Two-electron density-matrix bounds for methyl isocyanate (CH₃NCO) with C2–N at 2.4 Å, (10e, 8o)

The model geometry is Cs, with these bond lengths in Å: C1–N 1.41; C2–N 1.19; C2–O 1.16; C1–H1, C1–H3 1.09; C1–H2 1.09. Angles: C2–N–C1 148°, O–C2–N 169°, H2–C1–N 108°, H1–C1–N 111°. Dihedrals: H1–C1–N–C2 −61°, O–C2–N–C1 180°, C2–N–C1–H2 180°. From there C2–N is set to 2.4 Å, the pieces moving rigidly. H is the Coulomb Hamiltonian of 10 electrons in the 8 natural orbitals of a ¹A′ CASSCF/def2-SVP solution, with 10 inner orbitals (9 a′, 1 a″) kept full. This finite model is defined by its integrals in double precision, and its lower bounds say nothing about the continuum.

Orbitals (Cs labels; main atomic weights):
1 (a″): N 2p
2 (a′): on C2; C2 2s 64%, C2 2p 22%
3 (a′): on N; N 2s 66%, N 2p 28%
4 (a″): π(C2–O); O 2p 73%, C2 2p 26%
5 (a′): π(C2–O); O 2p 71%, C2 2p 25%
6 (a′): π*(C2–O); C2 2p 70%, O 2p 26%
7 (a″): π*(C2–O); C2 2p 70%, O 2p 25%
8 (a′): N 2p

The determinant Φ with occupations |22222000⟩ lies at −206.4449 hartree. E is H's lowest singlet eigenvalue, in millihartree (mEh) from there, and −E will be called the correlation energy. How closely does each positivity condition bound E, and what does it forbid?

Energy bounds are rounded outwards (lower ones down, upper ones up). The gaps and percentages that follow come from the printed numbers, and are rounded down where marked ≥.

⟨H⟩ is linear in the one- and two-electron density matrices (the moments), so its minimum under conditions that every state obeys is a lower bound, here certified in interval arithmetic. The minimizing moments are called the optimum. With annihilators a, occupations n = a†a and their total N, ⟨B†B⟩ ≥ 0 for any linear combination B of monomials aa (D), a†a† (Q) or a†a (G). For aaa (T1) or a†aa (T2), the three-electron terms cancel in ⟨B†B + BB†⟩ ≥ 0. The moments are spin-invariant, and obey the sum rules ⟨X(N − 10)⟩ = ⟨XS_z⟩ = 0 for X = 1 or a†a. So the 10 electrons form 15 singlet and 30 triplet pairs, and the 6 holes 6 and 9. The 583 distinct moments fill blocks of these sizes.
operators | A′ | A″
D, Q, spin 0 | 21 | 15
D, Q, spin 1 | 13 | 15
G, spin 0 | 34 | 30
G, spin 1 | 34 | 30
T1, spin 1/2 | 85 | 83
T1, spin 3/2 | 25 | 31
T2, spin 1/2 | 260 | 252
T2, spin 3/2 | 110 | 114

H couples Φ by V = 257 mEh to a function with occupations |22211110⟩ that lies Δ = 1410 above it, so those two alone reach about Δ/2 − √(V² + Δ²/4) = −45. Full CI (606 ¹A′ functions) gives a state Ψ with the leading weights |22222000⟩ 0.917, |22211110⟩ 0.020, |22022002⟩ 0.019, |22202020⟩ 0.013, |22220200⟩ 0.012, |02222002⟩ 0.0058 and occupations 1.987, 1.986, 1.956, 1.949, 1.948, 0.058, 0.058, 0.056. Ψ proves E ≤ −110.168 and is numerically exact, so a lower bound's gap to that is its own slack. Among cheaper upper bounds, CISD (73 functions) gives −102.1, CISDT (239 functions) gives −105.2 and CISDTQ (464 functions) gives −109.984.

In the ladder, Pauli caps each spin orbital at one electron. An eigenvalue is the least value of a condition's mean square over B with coefficients of norm 1, and the last column has those below −10⁻⁵ of the next two conditions, at each optimum.
conditions | E ≥ | gap | gap over −E | seconds | eigenvalues
D | −9900 | 9789.832 | 8886% | 0.2 | Q −4.0, G −20
D+Pauli | −7930 | 7819.832 | 7098% | 0.2 | Q −1.0, G −7.1
DQ | −1193 | 1082.832 | 983% | 0.3 | G −2.0, T1 −0.50
DG | −154.0 | 43.832 | 40% | 0.4 | Q −0.11, T1 −0.091
DQG | −118.40 | 8.232 | 7.5% | 0.5 | T1 −0.011, T2 −0.018
DQG+T1 | −114.53 | 4.362 | 4.0% | 1.3 | T2 −0.014
DQG+T2 | −110.925 | 0.757 | 0.69% | 8.3 | T1 −0.00006
DQG+T1+T2 | −110.921 | 0.753 | 0.68% | 8.3 | –

D alone lets orbital 3 [on N] hold 4.65 electrons, and Pauli closes 20% of the D gap.

The D+Pauli optimum violates Q, for example on orbital 8 [N 2p]. For B = a†₈↑a†₈↓, B†B = (1−n₈↑)(1−n₈↓) = 1 − n₈↑ − n₈↓ + n₈↑n₈↓ has the mean 0.972 in Ψ, but −0.968 in that optimum. In all, Q closes 86% of the D+Pauli gap. Imposing this inequality alone gives E ≥ −7874, or 0.8% of the gain from Q.

The DQ optimum violates G, for example on orbitals 1 [N 2p] and 6 [π*(C2–O)]. For B = a†₆↑a₁↓, B†B = n₁↓(1−n₆↑) = n₁↓ − n₁↓n₆↑ has the mean 0.965 in Ψ, but −0.907 in that optimum. In all, G closes 99.2% of the DQ gap. Imposing this inequality alone gives E ≥ −1190, or 0.3% of the gain from G. All of G on these 2 orbitals gives E ≥ −1189, or 0.4% of that gain.

The DG optimum violates Q, for example on orbital 1 [N 2p]. For B = a†₁↑a†₁↓, B†B = (1−n₁↑)(1−n₁↓) = 1 − n₁↑ − n₁↓ + n₁↑n₁↓ has the mean 0.006 in Ψ, but −0.030 in that optimum. In all, Q closes 81% of the DG gap. Imposing this inequality alone gives E ≥ −152.9, or 3.1% of the gain from Q.

The DQG optimum violates T1, for example on orbitals 2 [on C2], 5 [π(C2–O)] and 6 [π*(C2–O)]. Take B₁ = a₆↑a₂↓a₂↑ and B₂ = a₆↑a₅↓a₅↑ (braces are anticommutators).
rounded mean of | Ψ | DQG
{B₁†, B₁} = n₂↑n₂↓n₆↑ + (1−n₂↑)(1−n₂↓)(1−n₆↑) = 1 − n₂↑ − n₂↓ − n₆↑ + n₂↑n₂↓ + n₂↑n₆↑ + n₂↓n₆↑ | 0.0284 | 0.0247
{B₂†, B₂} = n₅↑n₅↓n₆↑ + (1−n₅↑)(1−n₅↓)(1−n₆↑) | 0.0042 | 0.0010
{B₁†, B₂} = [n₆↑ + (1−n₆↑)]a†₂↑a†₂↓a₅↓a₅↑ = a†₂↑a†₂↓a₅↓a₅↑ | 0.0067 | 0.0097
In the last column the cross term's size exceeds the Cauchy–Schwarz limit √(0.0247×0.0010) = 0.0050. For B = B₁ − 2B₂, ⟨B†B + BB†⟩ = 0.0247 + 4×0.0010 − 4×0.0097 = −0.0101, against 0.0184 in Ψ. In all, T1 closes 47% of the DQG gap. Imposing this 2×2 block alone gives E ≥ −118.31, or 2.3% of the gain from T1. All of T1 on these 3 orbitals gives E ≥ −118.25, or 3.9% of that gain.

The DQG optimum violates T2, for example on orbitals 5 [π(C2–O)] and 6, 7 [π*(C2–O)]. Take B₁ = a†₇↓a₆↑a₅↓ and B₂ = a†₇↑a₆↑a₅↑.
rounded mean of | Ψ | DQG
{B₁†, B₁} = n₅↓n₆↑(1−n₇↓) + (1−n₅↓)(1−n₆↑)n₇↓ = n₇↓ + n₅↓n₆↑ − n₅↓n₇↓ − n₆↑n₇↓ | 0.0116 | 0.0056
{B₂†, B₂} = n₅↑n₆↑(1−n₇↑) + (1−n₅↑)(1−n₆↑)n₇↑ | 0.0050 | −0.0006
{B₁†, B₂} = −[n₆↑ + (1−n₆↑)]a†₅↓a†₇↑a₇↓a₅↑ = −a†₅↓a†₇↑a₇↓a₅↑ | −0.0025 | −0.0035
The last column's −0.0006 for B₂ is already impossible, and the cross term makes it worse. For B = B₁ + 2B₂, ⟨B†B + BB†⟩ = 0.0056 − 4×0.0006 − 4×0.0035 = −0.0108, against 0.0216 in Ψ. In all, T2 closes 91% of the DQG gap. Imposing this 2×2 block alone gives E ≥ −118.31, or 1.2% of the gain from T2. All of T2 on these 3 orbitals gives E ≥ −118.20, or 2.7% of that gain.

The DQG+T1 optimum violates T2, for example on orbitals 1 [N 2p] and 6 [π*(C2–O)]. For B = a†₁↓a₆↓a₁↑, {B†, B} = n₁↑(1−n₁↓)n₆↓ + (1−n₁↑)n₁↓(1−n₆↓) = n₁↓ − n₁↑n₁↓ + n₁↑n₆↓ − n₁↓n₆↓ has the mean 0.0001 in Ψ, but −0.0007 in that optimum. In all, T2 closes 83% of the DQG+T1 gap. Imposing this inequality alone gains next to nothing. All of T2 on these 2 orbitals gains next to nothing.

The optima's moments, here and above, are uncertified. In this selection, n with no arrow counts both spins, and S is an orbital's spin.
rounded mean of | Ψ | DQG+T1+T2 | DQG+T1 | DQG | DQ
n₁ | 1.987 | 1.987 | 1.985 | 1.981 | 1.000
n₂ | 1.986 | 1.986 | 1.984 | 1.975 | 1.998
n₃ | 1.956 | 1.956 | 1.955 | 1.953 | 1.029
n₄ | 1.949 | 1.947 | 1.943 | 1.941 | 1.000
n₅ | 1.948 | 1.947 | 1.943 | 1.941 | 1.884
n₆ | 0.058 | 0.060 | 0.065 | 0.068 | 1.089
n₇ | 0.058 | 0.060 | 0.066 | 0.068 | 1.000
n₈ | 0.056 | 0.056 | 0.059 | 0.072 | 1.000
a†₈↑a†₈↓a₃↓a₃↑ | −0.139 | −0.139 | −0.140 | −0.140 | 0.000
a†₇↑a†₇↓a₄↓a₄↑ | −0.114 | −0.116 | −0.121 | −0.123 | 0.000
a†₆↑a†₆↓a₅↓a₅↑ | −0.113 | −0.114 | −0.120 | −0.121 | 0.000
S₄·S₇ | −0.015 | −0.015 | −0.016 | −0.014 | 0.000
S₅·S₆ | −0.015 | −0.014 | −0.016 | −0.013 | 0.000

So −110.921 ≤ E ≤ −110.168. CISD provably holds at least 102.1/118.40 ≥ 86.2% of the correlation energy by DQG, and 102.1/110.921 ≥ 92.0% by DQG+T1+T2.